Raising a lower bound a few operators at a time: 6 electrons in 5 orbitals of formaldehyde beside the allyl anion, 2.20 Å apart

Formaldehyde beside the allyl anion, stacked in parallel 2.20 Å apart (atoms 1 to 4 are the first one's). Bond lengths in Å: C1–O 1.19; C1–H3 1.10. We keep 6 electrons in 5 atom-centred combinations of RHF/6-31G* orbitals, and freeze the other 34. They are 1 = sp(C1→H3), 2 = s(H3), 3 = p(C1), 4 = p(O), 5 = p′(O).

Let a_p and b_p remove an up and a down electron from orbital p, and E_pq = a_p†a_q + b_p†b_q. Then H = Σ h_pq E_pq + ½ Σ (pq|rs) (E_pq E_rs − δ_qr E_ps) is defined by these rounded integrals, with h_pq = h_qp and (pq|rs) = (qp|rs) = (rs|pq). Any others are set to zero. That can drop small repulsion integrals. With that and the rounding, this H is only a model of the active space. Energies are in millihartree.
h11 = −2355, h22 = −1765, h33 = −2018, h44 = −2793, h55 = −2781, h12 = −395, h13 = 17, h14 = 4, h15 = 134, h23 = −11, h24 = −5, h25 = −24, h34 = −207, h35 = 1, h45 = −4
(11|11) = 822, (11|22) = 498, (11|33) = 576, (11|44) = 356, (11|55) = 364, (22|22) = 802, (22|33) = 352, (22|44) = 246, (22|55) = 253, (33|33) = 549, (33|44) = 361, (33|55) = 352, (44|44) = 809, (44|55) = 708, (55|55) = 765
(12|12) = 15, (13|13) = 59, (15|15) = 6, (23|23) = 3, (34|34) = 7, (35|35) = 2, (45|45) = 39
(11|12) = 8, (11|13) = 9, (11|15) = 21, (11|23) = 3, (11|35) = 2, (22|12) = 22, (22|13) = 8, (22|15) = 11, (22|23) = 5, (22|25) = −10, (33|12) = −10, (33|13) = 7, (33|15) = 5, (33|23) = 2, (33|25) = 3, (33|34) = 4, (44|12) = −11, (44|13) = −2, (44|15) = −2, (44|25) = −8, (44|34) = 3, (44|45) = 2, (55|12) = −11, (55|13) = −2, (55|15) = −4, (55|25) = −8, (55|34) = 4, (55|45) = 2
(12|15) = 2, (13|14) = −4, (13|23) = 2, (13|34) = −3, (13|35) = 3, (13|45) = −4, (15|34) = −4

E₀ is the lowest energy of this finite-basis H for N↑ = 3 up and N↓ = 3 down electrons. Write u_p = a_p†a_p and d_p = b_p†b_p for the occupations. ⟨H⟩ is linear in the moments, the expectation values of normal-ordered products, which make up the reduced density matrices (RDMs). As H is real, we can take the state to be real, so that a product and its adjoint have the same moment. We also average every state over exchanging up and down, so that ⟨d1⟩ = ⟨u1⟩ and so on. Minimizing ⟨H⟩ over all values of the moments that meet a chosen set of necessary conditions is a semidefinite program, and gives a lower bound (the variational 2-RDM method, or bootstrap).

The N-representability conditions that we impose are:
- Sum rules: ⟨(N↑ − 3)X⟩ = ⟨(N↓ − 3)X⟩ = 0, where X is 1, a_p†a_q or b_p†b_q.
- Box bounds: a product of occupations has a moment between 0 and 1, and any other moment is within ±0.5.
- ⟨A†A⟩ ≥ 0 for each single operator A that is a product of one or two creators or annihilators.
- The square O†O has ⟨O†O⟩ ≥ 0 for every real combination O of the operators in a chosen basis, so that their moment matrix ⟨A†B⟩ is positive semidefinite. It has a block for each way of changing N↑ and N↓, up to exchanging them: a†a (with b†b and 1), a†b, aa, ba, a†a†, a†b†, a and a†. Complete blocks give the P (pair), Q (hole pair) and G (particle–hole) conditions.

This H is small enough to diagonalize, so we do that first. To make a trial state, we take the main kets of the exact lowest state, and optimize and round their amplitudes. This trial state, which we don't normalize, gives an upper bound. In its kets, pq creates the singlet pair a_p†b_q† + a_q†b_p†, and pp creates a_p†b_p†.
ψ = 200|12 44 55⟩ + 186|11 44 55⟩ + 174|12 34 55⟩ + 150|11 34 55⟩ + 150|22 44 55⟩ + 134|22 34 55⟩ + 72|12 33 55⟩ + 68|11 25 44⟩ + 60|11 33 55⟩ + 59|22 33 55⟩ − 54|15 22 44⟩ + 38|11 25 34⟩ − 32|15 22 34⟩ + 13|11 22 44⟩ + 11|11 25 33⟩ − 10|15 22 33⟩ + 9|11 24 55⟩ + 8|13 24 55⟩ − 8|33 44 55⟩ − 7|14 22 55⟩ + 5|11 22 34⟩ + 4|11 23 55⟩ − 3|11 33 44⟩ − 3|12 33 44⟩ − 3|13 22 55⟩ + 3|14 33 55⟩ − 3|22 33 44⟩ − 3|23 44 55⟩ + 3|24 33 55⟩ − 2|13 44 55⟩ + |15 23 44⟩
Its energy is U ≈ −9104.147, and its correlation energy, counted from the determinant of its most occupied natural orbitals, is 39. The orbitals hold 1.10, 0.97, 0.64, 1.36 and 1.93 electrons. By the gap we mean U minus the lower bound, and by a gain or loss a rise or fall of the lower bound. We also solve with complete blocks beforehand, and use that bound and E₀ to judge our progress and decide when to stop.

We start with these operators in the basis:
Complete blocks: a†a, a†b, aa, ba
The bound is then −9111.51.

At each step we look for single operators or small groups that would rule out the current minimizer, and shortlist them, mainly by cheap estimates that use ψ. We try each candidate by solving again, and keep the one that raises the bound most per operator. Those that we show or work through are picked afterwards: the winner, and a sample that favours large gains and violations. Choices are made before rounding, and ties or very near ties are broken arbitrarily. Gains, losses and computed bounds follow from the rounded gaps, so a very small gain or loss shows as zero. Moments, matrix entries, weights and other diagnostics are each rounded from unrounded values, so they can disagree in the last digits, or show as zero when small. Numbers are computed in floating point unless they are called proved. Proved bounds are rounded outwards, and the windows between them come from the printed numbers, as do percentages. By the minimizer we mean the optimal moments, taken near their analytic centre if they aren't unique.

The dual solution is a certificate: it writes ⟨H⟩ as the bound plus nonnegative terms, such as weighted squares. A term's slack is its value in ψ, so the slacks add up to the gap and show where the bound, or ψ, falls short. In a tight certificate, an operator's square can therefore have a large weight only if the operator nearly annihilates ψ. A certificate's split into squares isn't unique, so squares that we quote in different places can come from different splits. If a square averages to −v at the minimizer, forcing it up to zero should raise the bound by about kv²/2, where k is its stiffness. A new operator often gains more than that, since it allows other squares too. One extra solve gives the stiffness of every square: 1/k = gᵀ(∇²Φ)⁻¹g, where g is the gradient of that average with respect to the independent moments, and Φ = −μ Σ log det is the interior-point solver's barrier, summed over the blocks and scalar inequalities, at the central path's point with μ = gap/200.

Step 1. The gap is 7.36. We try 12 candidates, and show 7.
(a) The minimizer has ⟨u5a3†a4⟩ = 0.420 (0.431 in ψ; coefficient 16 in ⟨H⟩, counting every term with this moment). For A = a3†a5†, B = a4†a5† and C = a1†a3†,
⟨A†A⟩ = 1 − ⟨u3⟩ − ⟨u5⟩ + ⟨u3u5⟩ = 0.0306
⟨A†B⟩ = −⟨a3†a4⟩ + ⟨u5a3†a4⟩ = −0.0175, ⟨B†B⟩ = 1 − ⟨u4⟩ − ⟨u5⟩ + ⟨u4u5⟩ = 0.0067
⟨A†C⟩ = ⟨a1†a5⟩ − ⟨u3a1†a5⟩ = −0.093, ⟨B†C⟩ = ⟨a1†a3†a5a4⟩ = 0.039, ⟨C†C⟩ = 1 − ⟨u1⟩ − ⟨u3⟩ + ⟨u1u3⟩ = 0.30
So O = A + B + 0.2C has ⟨O†O⟩ = −0.0073, against 0.00069 in ψ.
Adding a1†a3†, a3†a5† and a4†a5† would give the enlarged matrix the lowest eigenvalue −0.0036, whose eigenvector's square has stiffness 150000, which suggests a gain of 1.0. They gain 1.21.
(b) The minimizer has ⟨u5d5⟩ = 0.916 (0.932 in ψ) and ⟨a4†b4†b5a5⟩ = −0.011 (−0.002 in ψ; coefficient 78 in ⟨H⟩). For A = a5†b5†, B = a4†b4† and C = a3†b3†,
⟨A†A⟩ = 1 − 2⟨u5⟩ + ⟨u5d5⟩ = 0
⟨A†B⟩ = ⟨a4†b4†b5a5⟩ = −0.0110, ⟨B†B⟩ = 1 − 2⟨u4⟩ + ⟨u4d4⟩ = 0.044
⟨A†C⟩ = ⟨a3†b3†b5a5⟩ = −0.013, ⟨B†C⟩ = ⟨a3†b3†b4a4⟩ = 0.129, ⟨C†C⟩ = 1 − 2⟨u3⟩ + ⟨u3d3⟩ = 0.40
So O = A + 0.8B − 0.2C has ⟨O†O⟩ = −0.010, against 0.0027 in ψ.
Adding a3†b3†, a4†b4† and a5†b5† would give eigenvalue −0.0057 and stiffness 22000, so we expect 0.36. They gain 0.40.
Gains from other candidates: a2†a4† and a3†a4† → 0.04; a3†a5† and a4†a5† → 0.43; a1†b2†, a2†b2† and a4†b4† → 0.95; a3†b4†, a4†b4† and a5†b5† → 0.51; a4†b4† and a5†b5† → 0.30.
We keep a1†a3†, a3†a5† and a4†a5†. To see why a3†a5† and a1†a3† go together, note that a3†a5†|11 25 44⟩ = −a1†a3†|12 44 55⟩. These kets have amplitudes 68 and 200 in ψ, so they cancel in a3†a5† + 0.34 a1†a3†. Its square averages to 0.0019 in ψ, against 0.027 for a3†a5† alone. The new certificate has a1†a3† in the square of a3†a5† + 0.78 a4†a5† + 0.2 a1†a3†, with weight 378, and its cross terms with a1†a3† supply 153 of the coefficient 536 of ⟨a1†a5⟩ in ⟨H⟩.

Step 2. The gap is 6.15. We try 14 candidates, and show 7.
Terms with most slack, taking at most one from each block: the square of a3†a1 + b3†b1 + 0.93 a4†a2 + 0.93 b4†b2 + … with weight 42 has 1.5; the square of b3a3 + 0.62 b1a1 + 0.57 b2a2 − 0.43 b4a3 + … with weight 83 has 0.6.
(a) The minimizer has ⟨a1†b2†b4a4⟩ = −0.013 (−0.002 in ψ; coefficient 0 in ⟨H⟩) and ⟨a2†b2†b4a4⟩ = −0.009 (−0.001 in ψ; coefficient 0 in ⟨H⟩). For A = a2†b2†, B = a1†b2† and C = a4†b4†,
⟨A†A⟩ = 1 − 2⟨u2⟩ + ⟨u2d2⟩ = 0.214
⟨A†B⟩ = −⟨a1†a2⟩ + ⟨d2a1†a2⟩ = −0.2436, ⟨B†B⟩ = 1 − ⟨u1⟩ − ⟨u2⟩ + ⟨u1d2⟩ = 0.276
⟨A†C⟩ = ⟨a2†b2†b4a4⟩ = −0.009, ⟨B†C⟩ = ⟨a1†b2†b4a4⟩ = −0.013, ⟨C†C⟩ = 1 − 2⟨u4⟩ + ⟨u4d4⟩ = 0.046
So O = A + 0.9B + 0.4C has ⟨O†O⟩ = −0.010, against 0.0062 in ψ.
Adding a1†b2†, a2†b2† and a4†b4† would give eigenvalue −0.0047 and stiffness 31000, so we expect 0.34. They gain 0.79.
(b) The minimizer has ⟨u5d5⟩ = 0.921 (0.932 in ψ) and ⟨a4†b4†b5a5⟩ = −0.011 (−0.002 in ψ; coefficient 78 in ⟨H⟩). For A = a5†b5† and B = a4†b4†,
⟨A†A⟩ = 1 − 2⟨u5⟩ + ⟨u5d5⟩ = 0
⟨A†B⟩ = ⟨a4†b4†b5a5⟩ = −0.0113, ⟨B†B⟩ = 1 − 2⟨u4⟩ + ⟨u4d4⟩ = 0.046
So O = A + 0.2B has ⟨O†O⟩ = −0.0027, against 0.0017 in ψ.
Adding a4†b4† and a5†b5† would give eigenvalue −0.0026 and stiffness 51000, so we expect 0.17. They gain 0.28.
(c) The minimizer has ⟨a3†a4⟩ = 0.440 (0.444 in ψ; coefficient −828 in ⟨H⟩) and ⟨a1†a4†a5a3⟩ = 0.067 (0.063 in ψ; coefficient 0 in ⟨H⟩). For A = a3†a5†, B = a4†a5† and C = a1†a4†,
⟨A†A⟩ = 1 − ⟨u3⟩ − ⟨u5⟩ + ⟨u3u5⟩ = 0.0297
⟨A†B⟩ = −⟨a3†a4⟩ + ⟨u5a3†a4⟩ = −0.0140, ⟨B†B⟩ = 1 − ⟨u4⟩ − ⟨u5⟩ + ⟨u4u5⟩ = 0.0075
⟨A†C⟩ = ⟨a1†a4†a5a3⟩ = 0.0668, ⟨B†C⟩ = ⟨a1†a5⟩ − ⟨u4a1†a5⟩ = −0.0331, ⟨C†C⟩ = 1 − ⟨u1⟩ − ⟨u4⟩ + ⟨u1u4⟩ = 0.1467
So O = A − 0.8B − 0.6C has ⟨O†O⟩ = −0.0022, against 0.00012 in ψ.
Adding a1†a4† would give eigenvalue −0.0012 and stiffness 240000, so we expect 0.17. It gains 0.31.
Gains from other candidates: a1†a2†, a1†a5† and a3†a4† → 0.44; a1†a2† and a3†a4† → 0.36; a2†a4† → 0.01; a3†b4†, a4†b4† and a5†b5† → 0.51.
We keep a1†a4†, which puts a pair into sp(C1→H3) and p(O). Note that a3†a5†|11 25 44⟩ = a1†a4†|12 34 55⟩. These kets have amplitudes 68 and 174 in ψ, so they cancel in a3†a5† − 0.39 a1†a4†. Its square averages to 0.00052 in ψ, against 0.027 for a3†a5† alone. The new certificate has a1†a4† in the square of a4†a5† − 0.65 a3†a5† + 0.55 a1†a4† + 0.03 a1†a3†, with weight 314, and its cross terms with a1†a4† supply 346 of the coefficient 536 of ⟨a1†a5⟩ in ⟨H⟩.

Step 3. The gap is 5.84. We try 13 candidates, and show 7.
Slack in each block or other part of the certificate, leaving out any that rounds to zero: single operators 0.4, a†a 4.0, a†b 0.7, ba 0.6, a†a† 0.1.
(a) The minimizer has ⟨u3⟩ = 0.3232 (0.3217 in ψ). For A = a3†a4† and B = a3†a5†,
⟨A†A⟩ = 1 − ⟨u3⟩ − ⟨u4⟩ + ⟨u3u4⟩ = 0
⟨A†B⟩ = −⟨a4†a5⟩ + ⟨u3a4†a5⟩ = 0.0056, ⟨B†B⟩ = 1 − ⟨u3⟩ − ⟨u5⟩ + ⟨u3u5⟩ = 0.030
So O = A − 0.2B has ⟨O†O⟩ = −0.0010, against 0.00036 in ψ.
Adding a3†a4† would give eigenvalue −0.0010 and stiffness 570000, so we expect 0.29. It gains 0.44.
(b) The minimizer has ⟨a4†b4†b5a5⟩ = −0.011 (−0.002 in ψ; coefficient 78 in ⟨H⟩) and ⟨u5d5⟩ = 0.922 (0.932 in ψ). For A = a5†b5†, B = a4†b4† and C = a3†b4†,
⟨A†A⟩ = 1 − 2⟨u5⟩ + ⟨u5d5⟩ = 0
⟨A†B⟩ = ⟨a4†b4†b5a5⟩ = −0.0109, ⟨B†B⟩ = 1 − 2⟨u4⟩ + ⟨u4d4⟩ = 0.046
⟨A†C⟩ = ⟨a3†b4†b5a5⟩ = 0.009, ⟨B†C⟩ = −⟨a3†a4⟩ + ⟨d4a3†a4⟩ = −0.113, ⟨C†C⟩ = 1 − ⟨u3⟩ − ⟨u4⟩ + ⟨u3d4⟩ = 0.27
So O = A + 0.9B + 0.3C has ⟨O†O⟩ = −0.014, against 0.0016 in ψ.
Adding a3†b4†, a4†b4† and a5†b5† would give eigenvalue −0.0071 and stiffness 21000, so we expect 0.53. They gain 0.46.
Gains from other candidates: a1†a2†, a1†a5† and a3†a4† → 0.69; a1†a2† and a3†a4† → 0.62; a1†b2†, a2†b2† and a4†b4† → 0.83; a3†b3†, a4†b4† and a5†b5† → 0.40; a4†b4† and a5†b5† → 0.28.
We keep a3†a4†, which puts a pair into p(C1) and p(O). Note that a3†a4†|11 24 55⟩ = a1†a4†|12 34 55⟩. These kets have amplitudes 9 and 174 in ψ, so they cancel in a3†a4† − 0.052 a1†a4†. Its square averages to 0.00018 in ψ, against 0.00058 for a3†a4† alone. The new certificate has a3†a4† in the square of a3†a4† − 0.04 a3†a5† − 0.03 a1†a4† + …, with weight 706, and its cross terms with a3†a4† supply 40 of the coefficient 68 of ⟨a1†a3⟩ in ⟨H⟩.

Step 4. The gap is 5.40. We try 12 candidates, and show 6.
(a) The minimizer has ⟨a1†a2†a4a3⟩ = −0.0022 (−0.0003 in ψ; coefficient 0 in ⟨H⟩). For A = a3†a4† and B = a1†a2†,
⟨A†A⟩ = 1 − ⟨u3⟩ − ⟨u4⟩ + ⟨u3u4⟩ = 0.0004
⟨A†B⟩ = ⟨a1†a2†a4a3⟩ = −0.0022, ⟨B†B⟩ = 1 − ⟨u1⟩ − ⟨u2⟩ + ⟨u1u2⟩ = 0.0010
So O = A + 0.9B has ⟨O†O⟩ = −0.0028, against 0.00033 in ψ.
Adding a1†a2† would give eigenvalue −0.0016 and stiffness 100000, so we expect 0.13. It gains 0.18.
(b) The minimizer has ⟨a1†b2†b4a4⟩ = −0.012 (−0.002 in ψ; coefficient 0 in ⟨H⟩) and ⟨a2†b2†b4a4⟩ = −0.009 (−0.001 in ψ; coefficient 0 in ⟨H⟩). For A = a2†b2†, B = a2†b1† and C = a4†b4†,
⟨A†A⟩ = 1 − 2⟨u2⟩ + ⟨u2d2⟩ = 0.215
⟨A†B⟩ = −⟨a1†a2⟩ + ⟨d2a1†a2⟩ = −0.2436, ⟨B†B⟩ = 1 − ⟨u1⟩ − ⟨u2⟩ + ⟨u1d2⟩ = 0.275
⟨A†C⟩ = ⟨a2†b2†b4a4⟩ = −0.009, ⟨B†C⟩ = ⟨a1†b2†b4a4⟩ = −0.012, ⟨C†C⟩ = 1 − 2⟨u4⟩ + ⟨u4d4⟩ = 0.047
So O = A + 0.9B + 0.4C has ⟨O†O⟩ = −0.0091, against 0.0062 in ψ.
Adding a2†b1†, a2†b2† and a4†b4† would give eigenvalue −0.0047 and stiffness 34000, so we expect 0.38. They gain 1.10.
(c) The minimizer has ⟨a4†b4†b5a5⟩ = −0.011 (−0.002 in ψ; coefficient 78 in ⟨H⟩) and ⟨u5d5⟩ = 0.922 (0.932 in ψ). For A = a5†b5†, B = a4†b4† and C = a4†b3†,
⟨A†A⟩ = 1 − 2⟨u5⟩ + ⟨u5d5⟩ = 0
⟨A†B⟩ = ⟨a4†b4†b5a5⟩ = −0.0108, ⟨B†B⟩ = 1 − 2⟨u4⟩ + ⟨u4d4⟩ = 0.047
⟨A†C⟩ = ⟨a3†b4†b5a5⟩ = 0.008, ⟨B†C⟩ = −⟨a3†a4⟩ + ⟨d4a3†a4⟩ = −0.113, ⟨C†C⟩ = 1 − ⟨u3⟩ − ⟨u4⟩ + ⟨u3d4⟩ = 0.27
So O = A + 0.9B + 0.3C has ⟨O†O⟩ = −0.013, against 0.0016 in ψ.
Adding a4†b3†, a4†b4† and a5†b5† would give eigenvalue −0.0070 and stiffness 20000, so we expect 0.49. They gain 0.45.
Gains from other candidates: a2†a3† → 0.11; a2†b5†, a4†b4† and a5†b5† → 0.32; a3†b3†, a4†b4† and a5†b5† → 0.38.
We keep a2†b1†, a2†b2† and a4†b4†. The operator a2†b1† + 0.9 a2†b2† puts an electron into the bonding combination of sp(C1→H3) and s(H3), φ1 + 0.9φ2 (where φ_p is orbital p), which already holds 0.99 down electrons. So its square averages to only 0.011 in ψ, against 0.27 for a2†b1† alone. The new certificate has a2†b1† in the square of a2†b2† + 0.89 a2†b1† + 0.13 a4†b4†, with weight 410, and its cross terms with a2†b1† supply −727 of the coefficient −1580 of ⟨a1†a2⟩ in ⟨H⟩.

Step 5. The gap is 4.30. We try 27 candidates, and show 11.
Slack by part: single operators 0.08, a†a 2.71, a†b 0.78, aa 0.03, ba 0.09, a†a† 0.28, a†b† 0.33.
(a) The minimizer has ⟨d4a3†a4⟩ = 0.3282 (0.3305 in ψ; coefficient 12 in ⟨H⟩). For A = a4†b4† and B = a4†b3†,
⟨A†A⟩ = 1 − 2⟨u4⟩ + ⟨u4d4⟩ = 0.0455
⟨A†B⟩ = −⟨a3†a4⟩ + ⟨d4a3†a4⟩ = −0.1126, ⟨B†B⟩ = 1 − ⟨u3⟩ − ⟨u4⟩ + ⟨u3d4⟩ = 0.2738
So O = A + 0.4B has ⟨O†O⟩ = −0.00077, against 0.00040 in ψ.
Adding a4†b3† would give eigenvalue −0.0036 and stiffness 54000, so we expect 0.35. It gains 0.31.
(b) The minimizer has ⟨a1†a2†a4a3⟩ = −0.0022 (−0.0003 in ψ; coefficient 0 in ⟨H⟩). For A = a3†a4† and B = a1†a2†,
⟨A†A⟩ = 1 − ⟨u3⟩ − ⟨u4⟩ + ⟨u3u4⟩ = 0.0005
⟨A†B⟩ = ⟨a1†a2†a4a3⟩ = −0.0022, ⟨B†B⟩ = 1 − ⟨u1⟩ − ⟨u2⟩ + ⟨u1u2⟩ = 0.0010
So O = A + 0.9B has ⟨O†O⟩ = −0.0027, against 0.00033 in ψ.
Adding a1†a2† would give eigenvalue −0.0015 and stiffness 110000, so we expect 0.12. It gains 0.19.
(c) The minimizer has ⟨a1†b2†b3a3⟩ = −0.021 (−0.004 in ψ; coefficient 8 in ⟨H⟩) and ⟨a2†b2†b3a3⟩ = −0.015 (−0.003 in ψ; coefficient 6 in ⟨H⟩). For A = a2†b2†, B = a2†b1†, C = a4†b4† and D = a3†b3†,
⟨A†A⟩ = 1 − 2⟨u2⟩ + ⟨u2d2⟩ = 0.2161
⟨A†B⟩ = −⟨a1†a2⟩ + ⟨d2a1†a2⟩ = −0.2439, ⟨B†B⟩ = 1 − ⟨u1⟩ − ⟨u2⟩ + ⟨u1d2⟩ = 0.2763
⟨A†C⟩ = ⟨a2†b2†b4a4⟩ = −0.0013, ⟨B†C⟩ = ⟨a1†b2†b4a4⟩ = −0.0051, ⟨C†C⟩ = 1 − 2⟨u4⟩ + ⟨u4d4⟩ = 0.0455
⟨A†D⟩ = ⟨a2†b2†b3a3⟩ = −0.0151, ⟨B†D⟩ = ⟨a1†b2†b3a3⟩ = −0.0207, ⟨C†D⟩ = ⟨a3†b3†b4a4⟩ = 0.1323, ⟨D†D⟩ = 1 − 2⟨u3⟩ + ⟨u3d3⟩ = 0.404
So O = A + 0.9B − 0.8C + 0.4D has ⟨O†O⟩ = −0.0076, against 0.0071 in ψ.
Adding a3†b3† would give eigenvalue −0.0035 and stiffness 43000, so we expect 0.26. It gains 0.38.
Gains from other candidates: a1†a5† → 0.02; a1†b1† → 0.10; a2†b3† → 0.07; a3†b4† → 0.35; a3†b4† and a5†b5† → 0.73; a4†b3† and a5†b5† → 0.68; a5†b3† → 0.06; a5†b5† → 0.31.
We keep a3†b3†, which puts a pair into p(C1). The new certificate has a3†b3† in the square of a2†b2† + 0.89 a2†b1† + 0.05 a3†b3† + 0.04 a4†b4†, with weight 452.

Step 6. The gap is 3.92. We try 25 candidates.
The off-diagonal moments that lower the minimizer's energy most, relative to ψ, are ⟨a1†b1†b3a3⟩ = −0.017 (−0.004 in ψ; coefficient 118 in ⟨H⟩), ⟨a1†a5⟩ = −0.1234 (−0.1209 in ψ; coefficient 536 in ⟨H⟩) and ⟨a1†b3†b1a3⟩ = −0.017 (−0.007 in ψ; coefficient 118 in ⟨H⟩).
As a check, we then solve for each operator not yet in block a†a†, with these gains: a1†a2† → 0.17; a1†a5† → 0.01; a2†a3† → 0.03; a2†a4† → 0.06; a2†a5† → 0.00.
And for each not yet in block a†b†: a1†b1† → 0.34; a1†b2† → 0.12; a1†b3† → 0.07; a1†b4† → 0.05; a1†b5† → 0.00; a2†b3† → 0.07; a2†b4† → 0.05; a2†b5† → 0.07; a3†b1† → 0.00; a3†b2† → 0.00; a3†b4† → 0.13; a3†b5† → 0.00; a4†b1† → 0.00; a4†b2† → 0.00; a4†b3† → 0.11; a4†b5† → 0.00; a5†b1† → 0.03; a5†b2† → 0.03; a5†b3† → 0.05; a5†b4† → 0.01; a5†b5† → 0.38.
The best of these is also the best of our candidates. We keep a5†b5†, which puts a pair into p′(O). Since a5†b5† puts an electron into the nearly full p′(O), it nearly annihilates ψ, and its square averages to only 0.0007 there. The new certificate has a5†b5† in the square of a5†b5† + 0.21 a4†b4† + 0.08 a2†b1† + 0.05 a2†b2† + …, with weight 188, and its cross terms with a5†b5† supply all of the coefficient 78 of ⟨a4†b4†b5a5⟩ in ⟨H⟩.

Step 7. The gap is 3.54. We try 24 candidates, and show 7.
Terms with most slack: the square of a2†b2† + 0.9 a2†b1† + 0.13 a5†b5† + 0.05 a3†b3† + … with weight 435 has 0.6; the square of u1 + d1 + 0.55 u3 − 1.68 + … with weight 129 has 0.6; the square of a4†b4 − 0.98 a4†b3 − 0.64 a5†b2 − 0.61 a5†b1 + … with weight 82 has 0.25.
(a) The minimizer has ⟨a2†a5⟩ = 0.1316 (0.1282 in ψ; coefficient −96 in ⟨H⟩) and ⟨u2d2⟩ = 0.1895 (0.1918 in ψ). For A = a2†b2†, B = a2†b1†, C = a5†b2† and D = a3†b3†,
⟨A†A⟩ = 1 − 2⟨u2⟩ + ⟨u2d2⟩ = 0.21806
⟨A†B⟩ = −⟨a1†a2⟩ + ⟨d2a1†a2⟩ = −0.24375, ⟨B†B⟩ = 1 − ⟨u1⟩ − ⟨u2⟩ + ⟨u1d2⟩ = 0.27446
⟨A†C⟩ = −⟨a2†a5⟩ + ⟨d2a2†a5⟩ = −0.06742, ⟨B†C⟩ = ⟨a1†b2†b5a2⟩ = 0.07478, ⟨C†C⟩ = 1 − ⟨u2⟩ − ⟨u5⟩ + ⟨u2d5⟩ = 0.0222
⟨A†D⟩ = ⟨a2†b2†b3a3⟩ = −0.0117, ⟨B†D⟩ = ⟨a1†b2†b3a3⟩ = −0.0154, ⟨C†D⟩ = ⟨a2†b5†b3a3⟩ = 0.0006, ⟨D†D⟩ = 1 − 2⟨u3⟩ + ⟨u3d3⟩ = 0.406
So O = A + 0.78B + 0.4C + 0.06D has ⟨O†O⟩ = −0.00028, against 0.0010 in ψ.
Adding a5†b2† would give eigenvalue −0.00037 and stiffness 180000, so we expect 0.01. It gains 0.04.
(b) The minimizer has ⟨a1†a2†a4a3⟩ = −0.0021 (−0.0003 in ψ; coefficient 0 in ⟨H⟩). For A = a3†a4† and B = a1†a2†,
⟨A†A⟩ = 1 − ⟨u3⟩ − ⟨u4⟩ + ⟨u3u4⟩ = 0.0004
⟨A†B⟩ = ⟨a1†a2†a4a3⟩ = −0.0021, ⟨B†B⟩ = 1 − ⟨u1⟩ − ⟨u2⟩ + ⟨u1u2⟩ = 0.0013
So O = A + 0.8B has ⟨O†O⟩ = −0.0021, against 0.00033 in ψ.
Adding a1†a2† would give eigenvalue −0.0013 and stiffness 99000, so we expect 0.08. It gains 0.14.
Gains from other candidates: a2†a5† → 0.00; a1†b1† → 0.42; a1†b5† → 0.01; a2†b3† → 0.06; a3†b4† → 0.13.
We keep a1†b1†, which puts a pair into sp(C1→H3). The operator a1†b1† + 0.9 a2†b1† puts an electron into the bonding combination of sp(C1→H3) and s(H3), φ1 + 0.9φ2, which already holds 0.99 up electrons. So its square averages to only 0.0049 in ψ, against 0.16 for a1†b1† alone. The new certificate has a1†b1† in the square of a2†b1† + 0.69 a2†b2† + 0.5 a1†b1† + 0.12 a5†b5† + …, with weight 427, and its cross terms with a1†b1† supply −426 of the coefficient −1580 of ⟨a1†a2⟩ in ⟨H⟩.

Step 8. The gap is 3.12. We try 25 candidates, and show 7.
add | lowest eigenvector of the enlarged matrix | eigenvalue −v | eigenvector's square in ψ | k | kv²/2 | gain
a1†a2† | 0.8 a3†a4† + 0.6 a1†a2† − 0.06 a3†a5† − 0.03 a1†a4† + … | −0.0012 | 0.00008 | 83000 | 0.06 | 0.09
a1†b2† | 0.6 a2†b2† + 0.5 a1†b1† + 0.5 a1†b2† + 0.5 a2†b1† + … | −0.00025 | 0.00055 | 1900000 | 0.06 | 0.08
a1†b5† | 0.5 a5†b5† − 0.5 a1†b5† − 0.5 a1†b1† − 0.3 a2†b1† + … | −0.00068 | 0.00031 | 120000 | 0.03 | 0.08
a2†b5† | 0.6 a2†b1† + 0.6 a2†b2† + 0.4 a2†b5† + 0.3 a1†b1† + … | −0.00033 | 0.00050 | 520000 | 0.03 | 0.08
a3†b4† | 0.5 a4†b4† + 0.5 a3†b4† + 0.5 a5†b5† − 0.3 a2†b2† + … | −0.0019 | 0.00016 | 28000 | 0.05 | 0.07
a4†b1† | 0.8 a1†b1† − 0.4 a4†b4† − 0.4 a2†b2† + 0.04 a4†b1† + … | −0.00019 | 0.00070 | 180000 | <0.01 | 0.01
a4†b3† | 0.6 a5†b5† + 0.6 a4†b4† + 0.5 a4†b3† + 0.2 a3†b3† + … | −0.0017 | 0.00018 | 31000 | 0.04 | 0.06
We keep a1†a2†, which puts a pair into sp(C1→H3) and s(H3).

Step 9. The gap is 3.03. We try 24 candidates, and show 9.
Slack by part: a†a 1.64, a†b 0.59, ba 0.14, a†a† 0.25, a†b† 0.41.
(a) The minimizer has ⟨d4a3†a4⟩ = 0.3283 (0.3305 in ψ; coefficient 12 in ⟨H⟩) and ⟨u5d5⟩ = 0.927 (0.932 in ψ). For A = a4†b4†, B = a3†b4†, C = a5†b5† and D = a3†b3†,
⟨A†A⟩ = 1 − 2⟨u4⟩ + ⟨u4d4⟩ = 0.0475
⟨A†B⟩ = −⟨a3†a4⟩ + ⟨d4a3†a4⟩ = −0.1138, ⟨B†B⟩ = 1 − ⟨u3⟩ − ⟨u4⟩ + ⟨u3d4⟩ = 0.2725
⟨A†C⟩ = ⟨a4†b4†b5a5⟩ = −0.0036, ⟨B†C⟩ = ⟨a3†b4†b5a5⟩ = 0.0059, ⟨C†C⟩ = 1 − 2⟨u5⟩ + ⟨u5d5⟩ = 0.0009
⟨A†D⟩ = ⟨a3†b3†b4a4⟩ = 0.1349, ⟨B†D⟩ = −⟨a3†a4⟩ + ⟨d3a3†a4⟩ = −0.3298, ⟨C†D⟩ = ⟨a3†b3†b5a5⟩ = −0.0089, ⟨D†D⟩ = 1 − 2⟨u3⟩ + ⟨u3d3⟩ = 0.405
So O = A + 0.8B + 0.8C + 0.36D has ⟨O†O⟩ = −0.0033, against 0.0010 in ψ.
Adding a3†b4† would give eigenvalue −0.0020 and stiffness 32000, so we expect 0.06. It gains 0.08.
(b) The minimizer has ⟨u5d5⟩ = 0.927 (0.932 in ψ) and ⟨a4†b4†b5a5⟩ = −0.0036 (−0.0021 in ψ; coefficient 78 in ⟨H⟩). For A = a4†b4†, B = a5†b5† and C = a4†b3†,
⟨A†A⟩ = 1 − 2⟨u4⟩ + ⟨u4d4⟩ = 0.0475
⟨A†B⟩ = ⟨a4†b4†b5a5⟩ = −0.0036, ⟨B†B⟩ = 1 − 2⟨u5⟩ + ⟨u5d5⟩ = 0.0009
⟨A†C⟩ = −⟨a3†a4⟩ + ⟨d4a3†a4⟩ = −0.1138, ⟨B†C⟩ = ⟨a3†b4†b5a5⟩ = 0.0059, ⟨C†C⟩ = 1 − ⟨u3⟩ − ⟨u4⟩ + ⟨u3d4⟩ = 0.272
So O = A + 0.7B + 0.4C has ⟨O†O⟩ = −0.0013, against 0.00058 in ψ.
Adding a4†b3† would give eigenvalue −0.0021 and stiffness 27000, so we expect 0.06. It gains 0.08.
Gains from other candidates: a2†a4† → 0.07; a2†a5† → 0.01; a1†b5† → 0.07; a2†b4† → 0.02; a4†b1† → 0.01; a5†b1† → 0.02; a5†b2† → 0.02.
We keep a3†b4†, which puts a pair into p(C1) and p(O). The operator a3†b4† + 0.7 a3†b3† puts an electron into the bonding combination of p(O) and p(C1), φ4 + 0.7φ3, which already holds 0.98 down electrons. So its square averages to only 0.0094 in ψ, against 0.27 for a3†b4† alone. The new certificate has a3†b4† in the square of a4†b4† + 0.81 a3†b4† − 0.53 a2†b2† + 0.34 a3†b3† + …, with weight 36.

In tables, O combines the new operators, and perhaps some already in the basis, so that its square has a negative average at the minimizer.

Steps 10 to 15, showing only what we keep:
step | gap | add | O | ⟨O†O⟩ | in ψ | gain
10 | 2.950 | a1†b2† | a1†b1† + 0.77 a1†b2† + 0.46 a3†b4† + 0.4 a3†b3† | −0.0010 | 0.0013 | 0.117
11 | 2.833 | a5†b2† | a4†b4† + 0.8 a3†b4† − 0.8 a5†b2† + 0.3 a3†b3† − 0.25 a2†b2† | −0.0022 | 0.00095 | 0.126
12 | 2.707 | a1†b5† | a2†b1† − 0.86 a1†b2† + 0.8 a1†b5† − 0.8 a5†b5† | −0.0014 | 0.00091 | 0.098
13 | 2.609 | a1†a5† | a1†a5† − a3†a4† | −0.0023 | 0.00063 | 0.084
14 | 2.525 | a1†b4†, a4†b5†, a5†b4† | a5†b4† − 0.2 a1†b4† + 0.2 a4†b5† | −0.0010 | 0.00039 | 0.226
15 | 2.299 | a1†b3† | a5†b4† − 0.36 a1†b4† + 0.2 a4†b5† − 0.12 a1†b3† | −0.00047 | 0.00035 | 0.135

With 21 operators added, the bound is −9106.311 and the gap is 2.164. We stop here, because little is left to gain in this way.

To judge what completing one block would gain, we can add up kv²/2 over the negative eigenvectors that it would have at the last minimizer:
block | lowest eigenvalue | Σ kv²/2 | gain
a†a† | −0.00072 | 0.037 | 0.124
a†b† | −0.00085 | 0.056 | 0.232
Completing every block, which gives all of P, Q and G, would leave a gap of 1.767. Adding the T1 and T2 conditions as well, ⟨O†O + OO†⟩ ≥ 0 for every cubic O, would leave 0.225.

To see which of the first 14 choices still matter, we take each out of the final basis in turn:
operators | gain when added | loss if removed now
a1†a3†, a3†a5†, a4†a5† | 1.21 | 1.61
a1†a4† | 0.31 | 0.792
a3†a4† | 0.44 | 1.02
a2†b1†, a2†b2†, a4†b4† | 1.10 | 1.23
a3†b3† | 0.38 | 0.531
a5†b5† | 0.38 | 0.778
a1†b1† | 0.42 | 0.388
a1†a2† | 0.09 | 0.206
a3†b4† | 0.08 | 0.458
a1†b2† | 0.117 | 0.198
a5†b2† | 0.126 | 0.092
a1†b5† | 0.098 | 0.263
a1†a5† | 0.084 | 0.074
a1†b4†, a4†b5†, a5†b4† | 0.226 | 0.337

The sum-of-squares certificate for the conditions that we chose, rounded to rational numbers and verified in exact arithmetic, proves E₀ ≥ −9106.312. These are some of its main squares:
weight | operator | slack
460 | a2†b2† + 0.54 a1†b2† + 0.3 a2†b1† + 0.19 a5†b2† + … | 0.12
197 | a1†b1† + 0.53 a1†b2† + 0.25 a2†b1† + 0.22 a1†b5† + … | 0.10
191 | u1 + 0.86 d1 + 0.64 a4†a3 − 1.46 + … | 0.22
179 | u2 + 0.76 a1†a2 + 0.41 d2 − 0.87 + … | 0.07
162 | b1†b2 + 0.89 d2 − 0.5 a1†a2 − 0.35 + … | 0.07
107 | b2a2 + 0.73 b1a1 − 0.71 b2a1 − 0.71 b1a2 + … | 0.04

With the trial state, we have proved −9106.312 ≤ E₀ ≤ −9104.146, a window of 2.166, or 5.6% of ψ's correlation energy. Our earlier diagonalization gave E₀ ≈ −9104.368, so the lower bound is off by 1.944 and the upper by 0.222.